# Decoupling the two spins with squares of Cholesky vectors: 6 electrons in 4 orbitals of carbonyl ylide

Carbonyl ylide (C₂H₄O, SMILES C=[O+][CH2-], with its heavy atoms numbered from the left). Bond lengths in Å: C1–O, O–C3 1.28. We keep 6 electrons in 4 localized RHF/def2-SVP orbitals, and freeze the other 18. Filled in the mean field: 1 = sp(O), 2 = π(C1–O–C3), 3 = p(C1) − p(C3). Empty: 4 = π*(C1–O–C3). The exchange integrals (pq|pq) listed below are rounded up, to keep the repulsion positive.

H = Σ h_pq E_pq + ½ Σ (pq|rs) (E_pq E_rs − δ_qr E_ps), where E_pq = a†_p↑ a_q↑ + a†_p↓ a_q↓. It is defined by these rounded integrals, in units of 5 millihartree, with h_pq = h_qp and (pq|rs) = (qp|rs) = (rs|pq). Any others are zero.
h11 = −688, h22 = −618, h33 = −383, h44 = −440, h24 = 107
(11|11) = 175, (11|22) = 123, (11|33) = 64, (11|44) = 93, (22|22) = 120, (22|33) = 71, (22|44) = 94, (33|33) = 75, (33|44) = 77, (44|44) = 89
(12|12) = 10, (14|14) = 6, (23|23) = 11, (24|24) = 24, (34|34) = 27
(11|24) = −38, (22|24) = −30, (33|24) = 4, (44|24) = −10
(12|14) = −7, (23|34) = 16

Proved bounds are rounded outwards, and the gaps between them come from the printed numbers. Means, estimates and other approximate numbers below are rounded one at a time, so a list of them can miss its exact total in the last digit, and one that shows as zero may just be small. The bounds and gains that are used to compare choices come from unrounded coefficients, so a proof with rounded ones can differ from them. Choices that are combined are tuned again together, so their gains do not simply add.

The aim is to bound the lowest energy E of 6 electrons from below. Every level has a state with three electrons of each spin. One spin then has 4 states, against 16 for both together. So the plan is to pay for the repulsion between opposite spins with squares, and to solve what is left for each spin exactly.

## A trial state

H is small enough to diagonalize numerically, so we use the ground state and its energy to choose a short trial state, allowing up to seven configurations and 26 determinants in all. For an upper bound, mix these configurations, where |2↑2↓⟩ means a†_1↑ a†_1↓ a†_2↑ a†_3↑ a†_3↓ a†_4↓ acting on the vacuum, and so on:
φ1 = |2220⟩
φ2 = |2202⟩
φ3 = |2022⟩
φ4 = |2↑2↓⟩ − |2↓2↑⟩
The determinant |2220⟩ has the energy −2·688 − 2·618 − 2·383 + 175 + 120 + 75 + 4·123 + 4·64 + 4·71 − 2·10 − 2·11 = −2018. By the Slater–Condon rules, the lower triangle of ⟨φi|H + 2018|φj⟩ is
φ1: 0
φ2: 27, 70
φ3: 24, 11, 205
φ4: 0, −32, 40, 232
Take ψ = 100 φ1 − 33 φ2 − 9 φ3 − 3 φ4. Then ⟨ψ|H + 2018|ψ⟩ = −124119 and ⟨ψ|ψ⟩ = 11188, so E ≤ −2018 − 124119/11188 ≤ −2029.09.

## The repulsion between the spins

For one spin, let δn1 be the occupation of orbital 1 less its value in φ1, let T12 = a†_1 a_2 + a†_2 a_1, and so on, and let X_pq be δn_p for p = q and T_pq for p < q. Then
H = −886 + H↑ + H↓ + C, with C = Σ (pq|rs) X_pq↑ X_rs↓.
Here H↑ has all the terms that act only on up electrons, along with the mean field of the down electrons in φ1, and likewise H↓. Eliminate δn4, since the δn add up to zero, and factorize C by Cholesky's method, each time taking the largest remaining diagonal element among the T that excite φ1. With the vectors rounded, and their weights lowered to keep the rest positive,
C = 26.8 L1↑ L1↓ + 23.8 L2↑ L2↓ + 5.9 L3↑ L3↓ + C′
L1 = T34 + 0.59 T23
L2 = T24 − 1.17 δn1 − 0.83 δn2 + 0.58 δn3
L3 = T14 − 1.17 T12
Exact elimination shows that the matrix of C′ is positive too, so C′ is a sum of more such terms.

## The plain squares

The square (L↑ + L↓)² shows that L↑ L↓ ≥ −½ L↑² − ½ L↓². Using this for every term cancels the repulsion within each spin too, and leaves each spin the one-electron operator
F = −594.5 − 59.5 δn1 − 72.5 δn2 − 19.5 δn3 + 15 δn4 − 5.5 T24
Its lowest eigenvalue, rounded down and checked in exact arithmetic, gives Onsager's bound, E ≥ −886 − 2·594.85 = −2075.7, which is about 46.61 below the upper bound. In φ1, each T_ia from a filled to an empty orbital has ⟨T_ia²⟩ = 1, so these squares have the mean Σ (ia|ia) = 6 + 24 + 27 = 57.

## Squares that nearly vanish

Let A be the anti-Hermitian partner of L, with a†_i a_a − a†_a a_i in place of each such T_ia, and no other terms. Then L + A annihilates φ1. For any w > 0 and any y,
w |L↑ + y A↑ + L↓/4w|² = ½ L↑ L↓ + w |L↑ + y A↑|² + L↓²/16w,
where |B|² = B†B, and the same square with the spins exchanged pays for the other half. The plain square has w = ¼ and y = 0. With y near 1, a larger w lowers φ1 less, but lowers the state that L excites more. Suppose that L has the weight K, and that the state excited by its first T lies Δ above φ1 in F. If nothing else mattered, the best values would be w = √(Δ² + K²)/4K and y = Δ/√(Δ² + K²), and would raise the bound by K + Δ − √(Δ² + K²).

That estimate takes each vector alone, and ignores all other states and terms. The last column is what each really adds to those above it, with every w and y tuned (computed, not proved).

| vector | K | Δ | estimated w | estimated gain | computed gain |
| --- | --- | --- | --- | --- | --- |
| L1 | 26.8 | 34.5 | 0.4 | 17.61 | 16.09 |
| L2 | 23.8 | 87.5 | 1.0 | 20.62 | 18.51 |
| L3 | 5.9 | 74.5 | 3.2 | 5.67 | 3.79 |

Treat L1, L2 and L3, and keep the plain squares for the rest. Each spin is then left with the matrix F − Σ K (w |L + y A|² + L²/16w − ½ L²). Rounding can spoil the best w and y, so for a proof we tune them three times, with different safety margins, and keep the best rounded set.
Tuning gives (w, y) = (0.3, 0.6) for L1, (w, y) = (0.68, 0.91) for L2 and (w, y) = (1.82, 0.89) for L3. With one spin's occupations written in a row, the diagonal elements of its matrix are then about
1110: −575.8, 1101: −575.0, 1011: −571.8, 0111: −575.4
Its lowest eigenvector has a weight of about 0.99 on the mean field, and its lowest eigenvalue is at least −575.83. So E ≥ −886 − 2·575.83 = −2037.66.

The lower bound is at most 8.57 below the upper bound. Evaluating each nonnegative part in ψ shows where that slack lies.

| part | slack |
| --- | --- |
| the squares for L1 | 3.02 |
| the squares for L2 | 3.54 |
| the squares for L3 | 0.68 |
| the plain squares for the rest of C | 1.05 |
| each spin's matrix, above its lowest eigenvalue | 0.28 |

We also tried measuring each X in the squares from a new centre, found by a numerical search. A proof with the new centres raises the bound by only about 1.14, so keep the simpler one.

## Result

So −2037.66 ≤ E ≤ −2029.09 is proved for this Hamiltonian. The window is 8.57 wide (about 43 millihartree), against the 11.09 by which the upper bound lies below the mean-field determinant. Diagonalizing in floating point gives E ≈ −2029.17, which isn't part of the proof.

# The same method for one Cl–Cl σ bond and three lone pairs of Cl₂ at 2.02 Å

Cl₂, with its nuclei 2.02 Å apart along z. We keep 8 electrons in 5 localized RHF/cc-pVDZ orbitals, and freeze the other 26. Filled in the mean field: 1 = s(Cl2), 2 = σ(Cl1–Cl2), 3 = p(Cl1), 4 = p(Cl2). Empty: 5 = σ*(Cl1–Cl2). The exchange integrals (pq|pq) listed below are rounded up, to keep the repulsion positive.

H = Σ h_pq E_pq + ½ Σ (pq|rs) (E_pq E_rs − δ_qr E_ps), where E_pq = a†_p↑ a_q↑ + a†_p↓ a_q↓. It is defined by these rounded integrals, in units of 5 millihartree, with h_pq = h_qp and (pq|rs) = (qp|rs) = (rs|pq). Any others are zero.
h11 = −757, h22 = −726, h33 = −549, h44 = −649, h55 = −593, h12 = −58, h15 = 32, h25 = 43, h34 = −14
(11|11) = 121, (11|22) = 79, (11|33) = 45, (11|44) = 106, (11|55) = 79, (22|22) = 111, (22|33) = 80, (22|44) = 80, (22|55) = 93, (33|33) = 107, (33|44) = 48, (33|55) = 76, (44|44) = 107, (44|55) = 76, (55|55) = 88
(12|12) = 8, (13|13) = 1, (14|14) = 23, (15|15) = 12, (23|23) = 5, (24|24) = 5, (25|25) = 25, (34|34) = 1, (35|35) = 4, (45|45) = 4
(11|12) = −2, (11|15) = 7, (11|25) = −26, (11|34) = −1, (22|12) = 10, (22|15) = −12, (22|34) = 2, (33|12) = 3, (33|15) = −8, (33|25) = 21, (44|12) = 4, (44|15) = −2, (44|25) = −21, (55|12) = 5, (55|15) = −6, (55|34) = 1
(12|15) = −8, (12|25) = −2, (12|34) = 1, (13|14) = −1, (14|23) = 2, (14|24) = 3, (14|45) = −3, (15|25) = −2, (15|34) = −1, (23|24) = 2, (23|35) = 3, (23|45) = −1, (24|35) = 1, (24|45) = −3

The aim is to bound the lowest energy E of 8 electrons from below. Every level has a state with four electrons of each spin. One spin then has 5 states, against 25 for both together.

## A trial state

H is small enough to diagonalize numerically, so we use the ground state and its energy to choose a short trial state, allowing up to seven configurations and 26 determinants in all. For an upper bound, mix these configurations, where |↑↓222⟩ means a†_1↑ a†_2↓ a†_3↑ a†_3↓ a†_4↑ a†_4↓ a†_5↑ a†_5↓ acting on the vacuum, and so on:
φ1 = |22220⟩
φ2 = |20222⟩
φ3 = |02222⟩
φ4 = |↑↓222⟩ − |↓↑222⟩
φ5 = |22022⟩
The determinant |22220⟩ has the energy −2·757 − 2·726 − 2·549 − 2·649 + 121 + 111 + 107 + 107 + 4·79 + 4·45 + 4·106 + 4·80 + 4·80 + 4·48 − 2·8 − 2·1 − 2·23 − 2·5 − 2·5 − 2·1 = −3250. By the Slater–Condon rules, the lower triangle of ⟨φi|H + 3250|φj⟩ is
φ1: 0
φ2: 25, 207
φ3: 12, 8, 353
φ4: 4, −74, −50, 502
φ5: 4, 5, 1, 0, 125
Take ψ = 100 φ1 − 13 φ2 − 3 φ3 − 3 φ4 − 3 φ5. Then ⟨ψ|H + 3250|ψ⟩ = −38837 and ⟨ψ|ψ⟩ = 10205, so E ≤ −3250 − 38837/10205 ≤ −3253.80.

## The repulsion between the spins

For one spin, let δn1 be the occupation of orbital 1 less its value in φ1, let T12 = a†_1 a_2 + a†_2 a_1, and so on, and let X_pq be δn_p for p = q and T_pq for p < q. Then
H = −1322 + H↑ + H↓ + C, with C = Σ (pq|rs) X_pq↑ X_rs↓.
Eliminate δn5, since the δn add up to zero, and factorize C by Cholesky's method, each time taking the largest remaining diagonal element among the T that excite φ1. With the vectors rounded, and their weights lowered to keep the rest positive,
C = 24.8 L1↑ L1↓ + 11.7 L2↑ L2↓ + 3.9 L3↑ L3↓ + 3.9 L4↑ L4↓ + C′
L1 = T25 − 1.04 δn1 + 0.84 δn3 − 0.84 δn4 − 0.08 T12 − 0.08 T15
L2 = T15 + 0.92 δn1 − 0.51 δn2 − 0.03 δn3 + 0.2 δn4 − 0.69 T12 − 0.08 T34
L3 = T35 + 0.75 T23 + 0.25 T24
L4 = T45 − 0.75 T14 − 0.25 T23 − 0.75 T24
Exact elimination shows that the matrix of C′ is positive too, so C′ is a sum of more such terms.

## The plain squares

The square (L↑ + L↓)² shows that L↑ L↓ ≥ −½ L↑² − ½ L↓². Using this for every term cancels the repulsion within each spin too, and leaves each spin the one-electron operator
F = −986.5 − 137.5 δn1 − 103 δn2 − 48 δn3 − 37 δn4 − 11.5 δn5 − 32.5 T12 + 4 T15 − 5 T25 − 12.5 T34
Its lowest eigenvalue, rounded down and checked in exact arithmetic, gives Onsager's bound, E ≥ −1322 − 2·987.07 = −3296.14, which is about 42.34 below the upper bound. In φ1, each T_ia from a filled to an empty orbital has ⟨T_ia²⟩ = 1, so these squares have the mean Σ (ia|ia) = 12 + 25 + 4 + 4 = 45.

## Squares that nearly vanish

The last column is what each really adds to those above it, with every w and y tuned (computed, not proved).

| vector | K | Δ | estimated w | estimated gain | computed gain |
| --- | --- | --- | --- | --- | --- |
| L1 | 24.8 | 91.5 | 1.0 | 21.50 | 17.47 |
| L2 | 11.7 | 126 | 2.7 | 11.16 | 12.82 |
| L3 | 3.9 | 36.5 | 2.4 | 3.69 | 0.81 |
| L4 | 3.9 | 25.5 | 1.7 | 3.60 | 0.15 |

Treat L1, L2 and L3, and keep the plain squares for the rest.
Tuning gives (w, y) = (0.43, 0.99) for L1, (w, y) = (1.27, 1.05) for L2 and (w, y) = (0.31, 0.6) for L3. With one spin's occupations written in a row, the diagonal elements of its matrix are then about
11110: −971.4, 11101: −962.8, 11011: −953.3, 10111: −935.5, 01111: −932.6
Its lowest eigenvector has a weight of about 0.04 on the mean field, and its lowest eigenvalue is at least −971.84. So E ≥ −1322 − 2·971.84 = −3265.68.

The lower bound is at most 11.88 below the upper bound.

| part | slack |
| --- | --- |
| the squares for L1 | 2.31 |
| the squares for L2 | 1.35 |
| the squares for L3 | 1.76 |
| the plain squares for the rest of C | 4.95 |
| each spin's matrix, above its lowest eigenvalue | 1.51 |

## Recentring

Each spin can now move away from the mean field without paying for the repulsion between the two spins' displacements. To make it pay, measure each X from a new centre x. Then
C = Σ (pq|rs) [(X↑ − x)_pq (X↓ − x)_rs + x_pq (X↑ + X↓ − x)_rs].
Treat the first term as before, with the same A, and give each spin its own linear term and half of the constant. The best centres are the means of the X in the lowest state, or mixture of states, that results.

In the present eigenvector, the largest means are about −0.50 for δn2, 0.96 for δn5 and 0.96 for T12. With every vector treated, and the centres tuned to suit, going back to the plain square would lose about 1.71 for L4 (computed, not proved). So treat L4 too. For that choice, a numerical search leads to the centres −0.01 for δn2, −0.07 for δn3, −0.12 for δn4, 0.2 for δn5, 0.01 for T12, 0.02 for T15, −0.01 for T25 and 0.19 for T34.
Tuning gives (w, y) = (0.55, 0.97) for L1, (w, y) = (1.08, 0.95) for L2, (w, y) = (0.41, 0.81) for L3 and (w, y) = (0.34, 0.72) for L4. With one spin's occupations written in a row, the diagonal elements of its matrix are then about
11110: −969.9, 11101: −959.5, 11011: −954.7, 10111: −945.2, 01111: −912.1
Its lowest eigenvector has a weight of about 1.00 on the mean field, and its lowest eigenvalue is at least −969.96. So E ≥ −1322 − 2·969.96 = −3261.92.

The lower bound is at most 8.12 below the upper bound.

| part | slack |
| --- | --- |
| the squares for L1 | 1.20 |
| the squares for L2 | 1.43 |
| the squares for L3 | 1.13 |
| the squares for L4 | 1.64 |
| the plain squares for the rest of C | 2.30 |
| each spin's matrix, above its lowest eigenvalue | 0.43 |
| rounding of the total and of the rows above | −0.01 |

## Result

So −3261.92 ≤ E ≤ −3253.80 is proved for this Hamiltonian. The window is 8.12 wide (about 41 millihartree), against the 3.8 by which the upper bound lies below the mean-field determinant. Diagonalizing in floating point gives E ≈ −3253.92, which isn't part of the proof.

# The same method for one C–O σ and one π bond and one empty orbital of Fe(CO)₄

Fe(CO)₄, tetrahedral at the metal. Bond lengths in Å: C2–O3 1.15. We keep 4 electrons in 5 localized RHF/6-31G orbitals, and freeze the other 78. Filled in the mean field: 1 = σ(C2–O3), 2 = π(C2–O3). Empty: 3 = π*(C2–O3), 4 = s(Fe), 5 = σ*(C2–O3). The exchange integrals (pq|pq) listed below are rounded up, to keep the repulsion positive.

H = Σ h_pq E_pq + ½ Σ (pq|rs) (E_pq E_rs − δ_qr E_ps), where E_pq = a†_p↑ a_q↑ + a†_p↓ a_q↓. It is defined by these rounded integrals, in units of 5 millihartree, with h_pq = h_qp and (pq|rs) = (qp|rs) = (rs|pq). Any others are zero.
h11 = −731, h22 = −509, h33 = −346, h44 = −84, h55 = −335, h14 = −1, h15 = 60, h23 = 53, h45 = −7
(11|11) = 187, (11|22) = 134, (11|33) = 108, (11|44) = 40, (11|55) = 154, (22|22) = 129, (22|33) = 96, (22|44) = 37, (22|55) = 118, (33|33) = 103, (33|44) = 47, (33|55) = 106, (44|44) = 49, (44|55) = 43, (55|55) = 140
(12|12) = 17, (13|13) = 5, (14|14) = 1, (15|15) = 34, (23|23) = 26, (25|25) = 7, (34|34) = 2, (35|35) = 8, (45|45) = 1
(11|14) = 1, (11|15) = −21, (11|23) = −15, (11|45) = 3, (22|15) = −21, (22|23) = −25, (22|45) = 2, (33|15) = 3, (33|23) = 5, (33|45) = 2, (44|15) = 4, (44|23) = 6, (44|45) = −1, (55|15) = −11, (55|23) = −7, (55|45) = 4
(12|13) = −2, (12|25) = −4, (12|35) = 9, (13|25) = 5, (13|34) = −1, (13|35) = 2, (15|23) = 22, (25|34) = −1, (34|35) = −1

The aim is to bound the lowest energy E of 4 electrons from below. Every level has a state with two electrons of each spin. One spin then has 10 states, against 100 for both together.

## A trial state

H is small enough to diagonalize numerically, so we use the ground state and its energy to choose a short trial state, allowing up to seven configurations and 26 determinants in all. For an upper bound, mix these configurations, where |2↑↓00⟩ means a†_1↑ a†_1↓ a†_2↑ a†_3↓ acting on the vacuum, and so on:
φ1 = |22000⟩
φ2 = |20200⟩
φ3 = |↑↑↓0↓⟩ − 2|↑↓↑0↓⟩ + |↑↓↓0↑⟩ + |↓↑↑0↓⟩ − 2|↓↑↓0↑⟩ + |↓↓↑0↑⟩
φ4 = |02002⟩
φ5 = |2↑↓00⟩ − |2↓↑00⟩
φ6 = |↑020↓⟩ − |↓020↑⟩
φ7 = |20002⟩
The determinant |22000⟩ has the energy −2·731 − 2·509 + 187 + 129 + 4·134 − 2·17 = −1662. By the Slater–Condon rules, the lower triangle of ⟨φi|H + 1662|φj⟩ is
φ1: 0
φ2: 26, 220
φ3: 132, 78, 5850
φ4: 34, 0, 78, 701
φ5: 0, 60, 150, 0, 232
φ6: 0, 86, 216, 0, 78, 1220
φ7: 7, 8, −54, 17, 0, −4, 405
Take ψ = 200 φ1 − 24 φ2 − 4 φ3 − 9 φ4 + 8 φ5 + 2 φ6 − 3 φ7. Then ⟨ψ|H + 1662|ψ⟩ = −311568 and ⟨ψ|ψ⟩ = 40994, so E ≤ −1662 − 311568/40994 ≤ −1669.60.

## The repulsion between the spins

For one spin, let δn1 be the occupation of orbital 1 less its value in φ1, let T12 = a†_1 a_2 + a†_2 a_1, and so on, and let X_pq be δn_p for p = q and T_pq for p < q. Then
H = −584 + H↑ + H↓ + C, with C = Σ (pq|rs) X_pq↑ X_rs↓.
Eliminate δn5, since the δn add up to zero, and factorize C by Cholesky's method, each time taking the largest remaining diagonal element among the T that excite φ1. With the vectors rounded, and their weights lowered to keep the rest positive,
C = 33.8 L1↑ L1↓ + 11.6 L2↑ L2↓ + 6.9 L3↑ L3↓ + 1.5 L4↑ L4↓ + 0.9 L5↑ L5↓ + C′
L1 = T15 − 0.29 δn1 − 0.29 δn2 + 0.41 δn3 + 0.44 δn4 + 0.65 T23
L2 = T23 − 0.14 δn1 − 0.99 δn2 + 0.26 δn3 + 0.28 δn4
L3 = T25 − 0.57 T12 + 0.71 T13 − 0.14 T34
L4 = T13 + 0.52 T12 + 0.07 T25 − 0.21 T34 + 1.31 T35
L5 = T14 + δn1
Exact elimination shows that the matrix of C′ is positive too, so C′ is a sum of more such terms.

## The plain squares

The square (L↑ + L↓)² shows that L↑ L↓ ≥ −½ L↑² − ½ L↓². Using this for every term cancels the repulsion within each spin too, and leaves each spin the one-electron operator
F = −575.5 − 211 δn1 − 72.5 δn2 − 10 δn3 + 43.5 δn4 + 114 δn5 + T14 − 7 T15 − 16 T23 + 2 T45
Its lowest eigenvalue, rounded down and checked in exact arithmetic, gives Onsager's bound, E ≥ −584 − 2·579.52 = −1743.04, which is about 73.44 below the upper bound. In φ1, each T_ia from a filled to an empty orbital has ⟨T_ia²⟩ = 1, so these squares have the mean Σ (ia|ia) = 5 + 1 + 34 + 26 + 7 = 73.

## Squares that nearly vanish

The last column is what each really adds to those above it, with every w and y tuned (computed, not proved).

| vector | K | Δ | estimated w | estimated gain | computed gain |
| --- | --- | --- | --- | --- | --- |
| L1 | 33.8 | 325 | 2.4 | 32.05 | 36.64 |
| L2 | 11.6 | 62.5 | 1.4 | 10.53 | 9.65 |
| L3 | 6.9 | 186.5 | 6.8 | 6.77 | 10.08 |
| L4 | 1.5 | 201 | 33.5 | 1.49 | 0.53 |
| L5 | 0.9 | 254.5 | 70.7 | 0.90 | 0.86 |

Treat L1, L2, L3, L4 and L5, and keep the plain squares for the rest.
Tuning gives (w, y) = (0.48, 0.95) for L1, (w, y) = (0.37, 1.1) for L2, (w, y) = (1.48, 1.2) for L3, (w, y) = (0.4, 0.84) for L4 and (w, y) = (5.2, 1) for L5. With one spin's occupations written in a row, the lowest diagonal elements of its matrix are then about
11000: −548.9, 10100: −541.1, 01100: −405.3, 10010: −450.3, 01010: −336.2, 00110: −350.8, 10001: −436.2, 00101: −353.1
Its lowest eigenvector has a weight of about 0.81 on the mean field, and its lowest eigenvalue is at least −550.64. So E ≥ −584 − 2·550.64 = −1685.28.

The lower bound is at most 15.68 below the upper bound.

| part | slack |
| --- | --- |
| the squares for L1 | 5.54 |
| the squares for L2 | 2.61 |
| the squares for L3 | 1.37 |
| the squares for L4 | 0.52 |
| the squares for L5 | 0.06 |
| the plain squares for the rest of C | 1.00 |
| each spin's matrix, above its lowest eigenvalue | 4.57 |
| rounding of the total and of the rows above | 0.01 |

## Recentring

Each spin can now move away from the mean field without paying for the repulsion between the two spins' displacements. To make it pay, measure each X from a new centre x.

In the present eigenvector, the largest means are about −0.19 for δn2, 0.19 for δn3 and 0.78 for T23. A numerical search leads to the centres −0.08 for δn2, 0.08 for δn3, −0.02 for T15 and 0.01 for T23.
Tuning gives (w, y) = (0.65, 0.89) for L1, (w, y) = (0.42, 0.85) for L2, (w, y) = (1.75, 1.05) for L3, (w, y) = (0.69, 0.99) for L4 and (w, y) = (5, 1) for L5. With one spin's occupations written in a row, the lowest diagonal elements of its matrix are then about
11000: −546.9, 10100: −541.9, 01100: −405.9, 10010: −445.8, 01010: −332.1, 00110: −355.3, 10001: −435.7, 00101: −373.1
Its lowest eigenvector has a weight of about 0.99 on the mean field, and its lowest eigenvalue is at least −547.14. So E ≥ −584 − 2·547.14 = −1678.28.

The lower bound is at most 8.68 below the upper bound.

| part | slack |
| --- | --- |
| the squares for L1 | 3.20 |
| the squares for L2 | 2.17 |
| the squares for L3 | 0.59 |
| the squares for L4 | 0.33 |
| the squares for L5 | 0.06 |
| the plain squares for the rest of C | 1.03 |
| each spin's matrix, above its lowest eigenvalue | 1.29 |
| rounding of the total and of the rows above | 0.01 |

## Result

So −1678.28 ≤ E ≤ −1669.60 is proved for this Hamiltonian. The window is 8.68 wide (about 43 millihartree), against the 7.6 by which the upper bound lies below the mean-field determinant. Diagonalizing in floating point gives E ≈ −1669.78, which isn't part of the proof.

# The same method for one Cl–O σ bond and three lone pairs of dichlorine monoxide

Dichlorine monoxide (Cl₂O, SMILES ClOCl, with its heavy atoms numbered from the left). It lies in the yz plane. Bond lengths in Å: Cl1–O 1.69. We keep 8 electrons in 5 localized RHF/cc-pVDZ orbitals, and freeze the other 34. Filled in the mean field: 1 = sp(O), 2 = σ(Cl1–O), 3 = px(O), 4 = p(Cl3). Empty: 5 = σ*(Cl1–O). The exchange integrals (pq|pq) listed below are rounded up, to keep the repulsion positive.

H = Σ h_pq E_pq + ½ Σ (pq|rs) (E_pq E_rs − δ_qr E_ps), where E_pq = a†_p↑ a_q↑ + a†_p↓ a_q↓. It is defined by these rounded integrals, in millihartree, with h_pq = h_qp and (pq|rs) = (qp|rs) = (rs|pq). Any others are zero.
h11 = −4900, h22 = −4302, h33 = −4478, h44 = −2636, h55 = −3250, h12 = −336, h14 = 43, h15 = 3, h24 = −90, h25 = 899, h45 = 49
(11|11) = 896, (11|22) = 555, (11|33) = 749, (11|44) = 267, (11|55) = 505, (22|22) = 696, (22|33) = 590, (22|44) = 251, (22|55) = 578, (33|33) = 794, (33|44) = 280, (33|55) = 513, (44|44) = 536, (44|55) = 229, (55|55) = 540
(12|12) = 43, (13|13) = 124, (14|14) = 2, (15|15) = 51, (23|23) = 40, (24|24) = 3, (25|25) = 169, (34|34) = 1, (35|35) = 23, (45|45) = 5
(11|12) = −7, (11|14) = 1, (11|15) = 41, (11|24) = 10, (11|25) = −200, (11|45) = −13, (22|12) = 59, (22|15) = −52, (22|24) = −3, (22|25) = −99, (22|45) = −20, (33|12) = 31, (33|14) = −1, (33|15) = −2, (33|24) = 10, (33|25) = −196, (33|45) = −12, (44|12) = −6, (44|15) = 12, (44|24) = 7, (44|25) = −37, (44|45) = 26, (55|12) = 31, (55|15) = −34, (55|24) = −4, (55|25) = −54, (55|45) = −21
(12|14) = 2, (12|15) = −43, (12|24) = −2, (12|25) = −21, (13|23) = 34, (13|34) = 1, (13|35) = −18, (14|15) = −2, (14|24) = −1, (14|25) = 1, (15|24) = 4, (15|25) = −4, (15|45) = 2, (23|34) = 1, (23|35) = −26, (24|25) = −11, (24|45) = 1, (25|45) = −4, (34|35) = −1

The aim is to bound the lowest energy E of 8 electrons from below. Every level has a state with four electrons of each spin. One spin then has 5 states, against 25 for both together.

## A trial state

H is small enough to diagonalize numerically, so we use the ground state and its energy to choose a short trial state, allowing up to seven configurations and 26 determinants in all. For an upper bound, mix these configurations, where |↑↓222⟩ means a†_1↑ a†_2↓ a†_3↑ a†_3↓ a†_4↑ a†_4↓ a†_5↑ a†_5↓ acting on the vacuum, and so on:
φ1 = |22220⟩
φ2 = |20222⟩
φ3 = |↑↓222⟩ − |↓↑222⟩
φ4 = |02222⟩
φ5 = |22022⟩
The determinant |22220⟩ has the energy −2·4900 − 2·4302 − 2·4478 − 2·2636 + 896 + 696 + 794 + 536 + 4·555 + 4·749 + 4·267 + 4·590 + 4·251 + 4·280 − 2·43 − 2·124 − 2·2 − 2·40 − 2·3 − 2·1 = −19368. By the Slater–Condon rules, the lower triangle of ⟨φi|H + 19368|φj⟩ is
φ1: 0
φ2: 169, 1366
φ3: 8, −520, 2854
φ4: 51, 43, −388, 1884
φ5: 23, 40, −68, 124, 854
Take ψ = 100 φ1 − 13 φ2 − 3 φ3 − 3 φ4 − 2 φ5. Then ⟨ψ|H + 19368|ψ⟩ = −248526 and ⟨ψ|ψ⟩ = 10200, so E ≤ −19368 − 248526/10200 ≤ −19392.3.

## The repulsion between the spins

For one spin, let δn1 be the occupation of orbital 1 less its value in φ1, let T12 = a†_1 a_2 + a†_2 a_1, and so on, and let X_pq be δn_p for p = q and T_pq for p < q. Then
H = −8306 + H↑ + H↓ + C, with C = Σ (pq|rs) X_pq↑ X_rs↓.
Eliminate δn5, since the δn add up to zero, and factorize C by Cholesky's method, each time taking the largest remaining diagonal element among the T that excite φ1. With the vectors rounded, and their weights lowered to keep the rest positive,
C = 167 L1↑ L1↓ + 50 L2↑ L2↓ + 22 L3↑ L3↓ + 4 L4↑ L4↓ + C′
L1 = T25 − 0.86 δn1 − 0.27 δn2 − 0.84 δn3 + 0.1 δn4 − 0.12 T12 + 0.01 T14 − 0.02 T15 − 0.07 T24 − 0.02 T45
L2 = T15 + 1.42 δn1 − 0.37 δn2 + 0.57 δn3 + 0.91 δn4 − 0.85 T12 − 0.04 T14 + 0.07 T24 − 0.01 T25 + 0.04 T45
L3 = T35 − 0.78 T13 − 1.13 T23 − 0.04 T34
L4 = T45 + 0.47 δn1 + 0.17 δn2 + 1.04 δn3 + 9.38 δn4 + 0.27 T12 + 0.02 T14 − 0.01 T15 + 0.13 T24 − 0.13 T25
Exact elimination shows that the matrix of C′ is positive too, so C′ is a sum of more such terms.

## The plain squares

The square (L↑ + L↓)² shows that L↑ L↓ ≥ −½ L↑² − ½ L↓². Using this for every term cancels the repulsion within each spin too, and leaves each spin the one-electron operator
F = −5655 − 524 δn1 − 593.5 δn2 − 143 δn3 − 241.5 δn4 + 6 δn5 − 222.5 T12 + 42 T14 + 17 T15 − 43.5 T24 − 54.5 T25 + 15.5 T45
Its lowest eigenvalue, rounded down and checked in exact arithmetic, gives Onsager's bound, E ≥ −8306 − 2·5665.2 = −19636.4, which is about 244.1 below the upper bound. In φ1, each T_ia from a filled to an empty orbital has ⟨T_ia²⟩ = 1, so these squares have the mean Σ (ia|ia) = 51 + 169 + 23 + 5 = 248.

## Squares that nearly vanish

The last column is what each really adds to those above it, with every w and y tuned (computed, not proved).

| vector | K | Δ | estimated w | estimated gain | computed gain |
| --- | --- | --- | --- | --- | --- |
| L1 | 167 | 599.5 | 0.9 | 144.2 | 102.2 |
| L2 | 50 | 530 | 2.7 | 47.6 | 65.2 |
| L3 | 22 | 149 | 1.7 | 20.4 | 17.7 |
| L4 | 4 | 247.5 | 15.5 | 4.0 | 12.8 |

Treat L1, L2, L3 and L4, and keep the plain squares for the rest.
Tuning gives (w, y) = (0.5, 0.91) for L1, (w, y) = (0.55, 1.22) for L2, (w, y) = (0.5, 0.98) for L3 and (w, y) = (0.4, 1.7) for L4. With one spin's occupations written in a row, the diagonal elements of its matrix are then about
11110: −5566, 11101: −5445, 11011: −5564, 10111: −5310, 01111: −5281
Its lowest eigenvector has a weight of about 1.00 on the mean field, and its lowest eigenvalue is at least −5566.6. So E ≥ −8306 − 2·5566.6 = −19439.2.

The lower bound is at most 46.9 below the upper bound.

| part | slack |
| --- | --- |
| the squares for L1 | 11.5 |
| the squares for L2 | 13.7 |
| the squares for L3 | 5.1 |
| the squares for L4 | 2.8 |
| the plain squares for the rest of C | 7.2 |
| each spin's matrix, above its lowest eigenvalue | 6.5 |
| rounding of the total and of the rows above | 0.1 |

## Recentring

Each spin can now move away from the mean field without paying for the repulsion between the two spins' displacements. To make it pay, measure each X from a new centre x.

In the present eigenvector, the largest means are about −0.04 for T15 and 0.11 for T25. A numerical search leads to the centres −0.02 for δn1, −0.04 for δn2, −0.02 for δn3, −0.01 for δn4, 0.09 for δn5, 0.05 for T12, −0.03 for T14, 0.02 for T15, 0.04 for T24 and −0.04 for T45.
Tuning gives (w, y) = (0.59, 0.92) for L1, (w, y) = (0.54, 0.96) for L2, (w, y) = (0.63, 0.96) for L3 and (w, y) = (0.37, 1.18) for L4. With one spin's occupations written in a row, the diagonal elements of its matrix are then about
11110: −5561, 11101: −5412, 11011: −5558, 10111: −5364, 01111: −5226
Its lowest eigenvector has a weight of about 1.00 on the mean field, and its lowest eigenvalue is at least −5561.5. So E ≥ −8306 − 2·5561.5 = −19429.

The lower bound is at most 36.7 below the upper bound.

| part | slack |
| --- | --- |
| the squares for L1 | 7.5 |
| the squares for L2 | 11.5 |
| the squares for L3 | 4.1 |
| the squares for L4 | 1.6 |
| the plain squares for the rest of C | 7.7 |
| each spin's matrix, above its lowest eigenvalue | 4.1 |
| rounding of the total and of the rows above | 0.2 |

## Result

So −19429.0 ≤ E ≤ −19392.3 is proved for this Hamiltonian. The window is 36.7 millihartree wide, against the 24.3 by which the upper bound lies below the mean-field determinant. Diagonalizing in floating point gives E ≈ −19392.9, which isn't part of the proof.